Quantum Max Cut on a graph with 9 vertices and 12 edges

On 9 qubits, hᵢⱼ = (1 − SWAPᵢⱼ)/2 projects on a singlet. Bound the top eigenvalue λ of Σ hᵢⱼ over the 12 edges 1–2, 1–8, 2–3, 2–8, 3–4, 4–5, 4–6, 4–9, 5–6, 6–7, 7–8, 8–9.

Bounds are rounded outwards (lower ones down, upper ones up). Percentages come from the printed bounds, and the share of λ that the matching achieves is rounded down.

Any state's score bounds λ from below. A maximum cut, {1,3,5,7,9} | {2,4,6,8}, misses 2–8, 4–6, and scores 10/2 as a product state. Singlets on the matching 2–3, 4–9, 5–6, 7–8 leave 1/4 on the other edges, and score 4 + 8/4 = 6.

From above, a star of d edges has Σh ≤ (d+1)/2, so the positive parts of 2⟨h⟩ − 1 form a fractional matching. Its dual, yᵢ + yⱼ ≥ 1 with y = 1 on {2,4,6,8} (0 elsewhere), gives λ ≤ (12 + 4)/2 = 8.

Squares of Hermitian operators are nonnegative, and expand by h² = h and {hᵢⱼ, hᵢₖ} = (hᵢⱼ + hᵢₖ − hⱼₖ)/2. Images are under (1 5)(2 6)(3 7)(4 8).
  (3 − 2(h₂₃ + h₃₄))² = 9 − 6(h₂₃ + h₃₄) − 2h₂₄, weight 1, 2 images
  (3 − 2(h₄₉ + h₈₉))² = 9 − 6(h₄₉ + h₈₉) − 2h₄₈, weight 1
  (3 − 2(h₁₂ + h₁₈ + h₂₈))² = 9 − 6(h₁₂ + h₁₈ + h₂₈), weight 1, 2 images
The weighted sum is ≥ 0, with constant 2×9 + 9 + 2×9 = 45. Dropping non-edges, each coefficient of −h should reach 6:
  1–2, 5–6: 6
  1–8, 4–5: 6
  2–3, 6–7: 6
  2–8, 4–6: 6
  3–4, 7–8: 6
  4–9, 8–9: 6
So λ ≤ 45/6 = 7.5.

Diagonalization certifies 6.90581 ≤ λ ≤ 6.90582. Measured from the lower end, the stars are 16% off and these squares 8.6%. At level k of a hierarchy, a semidefinite program finds the best sum of squares of degree-k polynomials in Paulis or swaps:
  Pauli level 1 (20 moments): λ ≤ 9.3206, 35% off
  swap level 1 (218 moments): λ ≤ 7.0739, 2.4% off
  Pauli level 2 (218 moments, 0.1 s): λ ≤ 6.9380, 0.47% off
  swap level 1 plus products of two edges (568 moments, 0.6 s): λ ≤ 6.90582, <0.001% off

Uncertified ⟨h⟩ at swap level 1 (in brackets, the top eigenstate), for one edge of each symmetry class: 0.64 (0.70) on 1–2, 0.56 (0.56) on 1–8, 0.78 (0.76) on 2–3, 0.25 (0.16) on 2–8, 0.61 (0.61) on 3–4, 0.69 (0.68) on 4–9.

Total spin 9/2 scores 0. For each lower total spin S, the top eigenvalue, and its bound from swap level 1 with ⟨hS²⟩ = S(S+1)⟨h⟩ imposed:
  S = 7/2, irrep [8,1], dimension 9 − 1 = 8: x/2 ≈ 2.651, where x² − 7x + 9 = 0; bound 2.709
  S = 5/2, irrep [7,2], dimension 36 − 9 = 27: 5.127; bound 5.187
  S = 3/2, irrep [6,3], dimension 84 − 36 = 48: 6.242; bound 6.483
  S = 1/2, irrep [5,4], dimension 126 − 84 = 42: 6.906; bound 7.051
Only S = 1/2 has a bound reaching λ.

By the printed squares alone, the matching achieves 6/7.5 ≥ 80.0% of λ.